Stability against breakup of charges (−1, −1, −1, +4, −1) of masses (10, 5, 5, 1.5, 1) in a plane

Five point charges move in a continuous plane, with H = Σ pᵢ²/2mᵢ + Σᵢ<ⱼ qᵢqⱼ/rᵢⱼ and ħ = 1. Particles 1 to 5 have charges −1, −1, −1, +4, −1 and masses 10, 5, 5, 1.5, 1. E is the bottom of the spectrum, at zero total momentum, with identical particles symmetric in space. Labels such as 14 name groups of particles. Is there a bound state, and by how much?

All bounds are rounded outwards (lower ones down, upper ones up). Percentages come from the printed numbers and, except the first trial function's, are rounded down.

By the HVZ theorem the continuum starts at the lowest breakup into two fragments. A trial energy proves binding only against lower bounds on those. A fragment with no attraction counts as 0, and a pair with attraction −g/r and ν = 1/mᵢ + 1/mⱼ has −2g²/ν. Triples are bounded below by a verified local energy (Barta) or by their pairs, and quadruples by a splitting into triples. Upper bounds come from Gaussians or from their own breakups. Rounded outwards:
14: g = 4, ν = 23/30, energy [−41.740, −41.739]
24, 34: g = 4, ν = 13/15, energy [−36.924, −36.923]
45: g = 4, ν = 5/3, energy −19.2
124, 134: [−77.219, −76.981], at least 84% below its pair 14
145: [−56.520, −56.332], at least 34% below its pair 14
234: [−70.840, −70.612], at least 91% below its pair 24
245, 345: [−51.408, −51.242], at least 38% below its pair 24
1234: [−107.136, −101.580]
1245, 1345: [−87.120, −84.855]
2345: [−80.521, −78.539]

The breakups, up to symmetry, are:
fragments | their charges | energy
1234 + 5 | +1, −1 | [−107.136, −101.580]
1245 + 3 | +1, −1 | [−87.120, −84.855]
2345 + 1 | +1, −1 | [−80.521, −78.539]
124 + 35 | +2, −2 | [−77.219, −76.981]
234 + 15 | +2, −2 | [−70.840, −70.612]
145 + 23 | +2, −2 | [−56.520, −56.332]
245 + 13 | +2, −2 | [−51.408, −51.242]
235 + 14 | −3, +3 | [−41.740, −41.739]
125 + 34 | −3, +3 | [−36.924, −36.923]
123 + 45 | −3, +3 | −19.2
1235 + 4 | −4, +4 | 0
The lowest is 1234 + 5. If the lowest breakup has oppositely charged fragments, their 1/r tail binds them. Here every breakup is of that type. So the system is bound whatever a trial function gives.

A first trial function is exp(−Σ aᵢⱼrᵢⱼ²), with a₁₄ = 33, a₂₄ = a₃₄ = 21, a₄₅ = 0.72 and the rest zero. Its kinetic energy is Σaν ≈ (33 × 23/30 + 2 × 21 × 13/15 + 0.72 × 5/3) ≈ 62.9. Each ⟨1/r⟩ is √(2π/Ω), where Ω is the pair's resistance in a network of conductances aᵢⱼ: Ω₁₂ = Ω₁₃ = 0.07792, Ω₁₄ = 0.03030, Ω₁₅ = 1.419, Ω₂₃ = 0.09524, Ω₂₄ = Ω₃₄ = 0.04762, Ω₂₅ = Ω₃₅ = 1.437, Ω₄₅ = 1.389. The potential energy is 2 × 8.980 − 4 × 14.40 + 2.104 + 8.122 − 8 × 11.49 + 2 × 2.091 − 4 × 2.127 ≈ −125.7. The total, about −62.8, is 41% short of −107.136.

Sums of such Gaussians, symmetrized and with every aᵢⱼ locally optimized as a random search adds terms, under a growing cap on their widths, give in ball arithmetic the upper bounds U. Margins are relative, and rounded down.
Gaussians | U | margin below −107.136 | below −101.580 (no proof) | seconds
1 | −84.1 | −21.6% | −17.3% | 0.03
4 | −99.7 | −6.95% | −1.86% | 0.2
12 | −102.9 | −3.96% | 1.29% | 0.9
35 | −103.943 | −2.99% | 2.32% | 2.6
100 | −104.150 | −2.79% | 2.53% | 9.1
300 | −104.181 | −2.76% | 2.56% | 42

The system is bound, as argued above. But U doesn't get below −107.136, so no least binding energy is proved. A separate splitting of H into triples gives E ≥ −113.28, so the binding energy is at most 11.7.

In the last trial state (⟨1/r⟩ is rounded so as to raise the energy, and ⟨r⟩ is uncertified):
pairs | qᵢqⱼ | ⟨1/r⟩ | ⟨r⟩ | ⟨r⟩ of the pair alone
12, 13 | +1 | 14.518 | 0.110 | –
14 | −4 | 22.597 | 0.0849 | 0.0958
15 | +1 | 4.5043 | 0.428 | –
23 | +1 | 12.732 | 0.127 | –
24, 34 | −4 | 19.138 | 0.101 | 0.108
25, 35 | +1 | 4.3256 | 0.435 | –
45 | −4 | 4.9474 | 0.427 | 0.208